Sums of squares for the gap of a qutrit chain with a matrix-product ground state

On an infinite chain with the states |0⟩, |1⟩, |2⟩, Ω has amplitudes ⋯A(s₁)A(s₂)⋯, where
A(0) = [[1,0], [0,0]]
A(1) = [[0,0], [0,1]]
A(2) = [[0,1], [1,0]]
In H = Σhᵢ, each h projects 2 adjacent sites on the kernel of their density matrix in Ω. Bound the bulk gap Δ.

All bounds are rounded outwards (lower ones down, upper ones up). The percentage width comes from the printed bounds, as does the percentage after “at least”, which is rounded down.

The entries of A(s₁)A(s₂) give the 2-site states that occur in Ω:
(1,1): |00⟩ + |22⟩
(1,2): |02⟩ + |21⟩
(2,1): |12⟩ + |20⟩
(2,2): |11⟩ + |22⟩
They span 4 of 9 dimensions. Products of length 2 span all 2×2 matrices and 3 sites have exactly 4 zero-energy states. So on any longer stretch those differ only by their end indices, and Ω is the infinite chain's only one. The range of h, split into the parts P that it does not mix, is the orthogonal complement, spanned by these orthogonal vectors (squared norms in brackets):
P₁: φ₁ = |01⟩ (1)
P₂: φ₂ = |10⟩ (1)
P₃: φ₃ = |00⟩ + |11⟩ − |22⟩ (3)
P₄: φ₄ = |02⟩ − |21⟩ (2)
P₅: φ₅ = |12⟩ − |20⟩ (2)

The transfer map E(X) = ΣA(s)XA(s)ᵀ is [[1,1], [1,1]] on X₁₁,X₂₂ and [[0,1], [1,0]] on X₁₂,X₂₁. From (x + 1)x(x − 1)(x − 2) = 0 its top eigenvalue is λ = 2, with left eigenvector L = diag(1, 1) and right R = diag(1, 1). The next in modulus is 1, so the correlation length is 1.44.

Upper bound. Superpose, with phases zˣ = e^(ikx), the states in which site x has B in place of A, where B(0) = e₁₂ + e₂₁, B(1) = 0, B(2) = 2e₂₂ in matrix units eᵢⱼ. A term of H feels only the copies with B under it, and each φ contributes:
φ | N = ⟨φ|BA + zAB⟩ | tr(N†LNR)/‖φ‖²
φ₁ | e₁₂ | 1
φ₂ | ze₂₁ | 1
φ₃ | −ze₁₂ − e₂₁ | 2/3
φ₄ | e₁₁ − e₂₂ | 1
φ₅ | −ze₁₁ + ze₂₂ | 1
The sum 14/3, over λ²tr(LR) = 8, is the energy per site: 7/12 at k = 0. Copies 0,1,2,3 sites apart overlap by 3/2, 0, 9/16, 0, and the Fourier sum of all overlaps is the squared norm per site, 3. So Δ ≤ 7/36. The single mode Σₓe^(ikx)(Oₓ − ⟨O⟩)Ω with O = |2⟩⟨0| and k = 0 gives 1/2. Optimizing B on 1, 2, 3, 4, 5 sites (8, 24, 72, 216, 648 parameters, 3 s) gives Δ ≤ 0.1935, 0.1890, 0.1885, 0.1885, 0.1884 at k = 0.

A short certificate, checked exactly, is M = 0.5{h₁,h₂} + 0.5{h₂,h₃} + {h₁,h₃} + ΣᵢΣ_P aᵢ(P) Pᵢ ≥ 0, where h = ΣP:
P | a₁, a₂, a₃ | 1 − Σa
P₁, P₂ | 0.25, 0.4, 0.23 | 0.12
P₃, P₄, P₅ | 0.2, 0.5, 0.18 | 0.12
The anticommutators have total weight 1 at each distance up to 2, as in H², and farther terms commute and have products ≥ 0. So the translates of M add up to at most H² − 0.12H, and Δ ≥ 0.12.

Lower bounds. Let εₘ be the least nonzero level of m consecutive terms with open ends. Terms more than 1 apart commute, so their products are ≥ 0, and ‖h‖ ≤ 1. Squaring the block and adding its translates, as Knabe did, then gives Δ ≥ (mεₘ − 1)/(m − 1). Gosset and Mozgunov's weights j(m + 1 − j) on the terms give (28/27)(ε₆ − 3/28) at m = 6. More flexibly, a semidefinite program makes Σᵢⱼhᵢhⱼ/(m − |i − j|) − γΣhᵢ/m + Y⊗1 − 1⊗Y ≥ 0 on the block, where Y acts on the excited states of m − 1 terms, within each class of strings that they connect. Over all translates Y cancels and only distant products are missing, so H² ≥ γH and Δ ≥ γ.
m | largest matrix | εₘ ≥ | Knabe | Gosset–Mozgunov | unknowns in Y | γ | seconds
2 | 7 | 1/2 | none | none | 5 | none | 0.01
3 | 19 | 0.3582 | 0.0373 | 0.0808 | 59 | 0.145 | 0.07
4 | 51 | 0.2979 | 0.0638 | 0.116 | 525 | 0.177 | 0.3
5 | 141 | 0.2660 | 0.0825 | 0.134 | 4407 | 0.1856 | 17
6 | 393 | 0.2467 | 0.0960 | 0.144 | – | not run | 0.3

What mattered at m = 4. Each version of that inequality is limited by a worst block state (uncertified), whose products at distance 0, 1, … add up to about the best γ, in units of its energy. With Y = 0 it has 15, 35, 35, 15% of its energy on successive terms (averaged over degenerate states), whereas Y forces equal shares.
version | % of its energy in the leading parts of h | products by distance | γ
Y = 0 | P₁: 27, P₂: 27, P₄: 18, P₅: 18, the rest: 9 (100% in all before rounding) | 1.0000, −0.9455, 0.0171, 0.0005 | 0.0721
no products beyond distance 1 | P₁: 26, P₂: 26, P₄: 18, P₅: 18, the rest: 12 | 1.000, −0.889 | 0.111
full | P₁: 25, P₂: 25, P₄: 18, P₅: 18, the rest: 14 | 1.000, −0.837, 0.015, 0.0003 | 0.177
The best trial state puts 24.7, 24.7, 11.0, 19.8, 19.8% of its energy in P₁, P₂, P₃, P₄, P₅.

So 0.1856 ≤ Δ ≤ 0.1884, a width of 1.5% of the upper bound. The level ε₆ exceeds Δ by at least 30%. A ring of 9 sites has gap 0.189 (uncertified), but these bounds are for the infinite chain.